Ground state of 4 logarithmic charges on the half-line x > −3 beside 2 fixed charges

4 classical unit charges move on the half-line x > −3, with the pair energy −ln|x − x′|. Each also has the energy U(x) = (1/2)x − (3/2) ln|x + 3| − (3/2) ln|x|, from a uniform field, a charge 3/2 fixed at −3 and a charge 3/2 fixed at 0. Find the lowest energy E₀, and how many charges lie on each side of 0.

Bounds, including the cost of any other n, are rounded outwards (lower ones down, upper ones up). Gaps come from the printed bounds.

With the order fixed, and the number n of charges left of 0, every term is convex, so the energy lies above its tangent plane and a stationary point is that sector's minimum. Following Stieltjes, let y = Π(x − x_i). The force on x_i from the other mobile charges is y″/(2y′), and must equal U′ = 1/2 − (3/2)/(x + 3) − (3/2)/x. So (x² + 3x)y″ + (−x² + 3x + 9)y′ vanishes at all 4 zeros of y, and is a multiple of y. The leading power fixes the factor as −4x + λ, with λ still free.

Moving −4xy to the left leaves a tridiagonal eigenvalue problem for λ:
1 ↦ 4x
x ↦ 3x² + 3x + 9
x² ↦ 2x³ + 8x² + 24x
x³ ↦ x⁴ + 15x³ + 45x²
x⁴ ↦ 24x⁴ + 72x³
The leading minors of λ minus this matrix, by the three-term recursion, are
λ
λ² − 3λ − 36
λ³ − 11λ² − 84λ + 288
λ⁴ − 26λ³ − 9λ² + 1818λ − 1080
λ⁵ − 50λ⁴ + 543λ³ + 2826λ² − 38664λ + 5184

The last has 5 real roots. Each gives a y with a different n, as isolating its zeros in interval arithmetic shows, so every sector is covered. Σx and E use the unrounded zeros.
λ | Σx | zeros | n | E, at least
−7.854 | 31.854 | 2.003, 4.968, 9.246, 15.636 | 0 | −20.0092
0.135 | 23.865 | −2.046, 3.592, 7.946, 14.372 | 1 | −21.335551
8.58 | 15.42 | −2.344, −1.307, 6.24, 12.831 | 2 | −19.6409
18.594 | 5.406 | −2.514, −1.756, −0.838, 10.514 | 3 | −14.7531
30.544 | −6.544 | −2.627, −2.042, −1.307, −0.569 | 4 | −6.1654
Each sector attains its E, so −21.335551 ≤ E₀ ≤ −21.335550, with n = 1. Any other n costs at least 1.3 more. For n = 1, y ≈ x⁴ − 23.86x³ + 141.4x² − 12.63x − 839.2.

Cluster bounds, for comparison. Averaging over all subsets of m charges, E is 12/(m(m − 1)) times the mean energy of a subset in the weaker field tU, with t = (m − 1)/3. The same equation gives a subset's minimum. The last column is the gap per pair, relative to the unit coupling.
m | t | best positions | minimum | factor | lower bound | gap
2 | 1/3 | −1.996, 10.357 | −3.93282 | 6 | −23.597 | 38%
3 | 2/3 | −2.032, 5.093, 12.97 | −11.12079 | 2 | −22.242 | 15%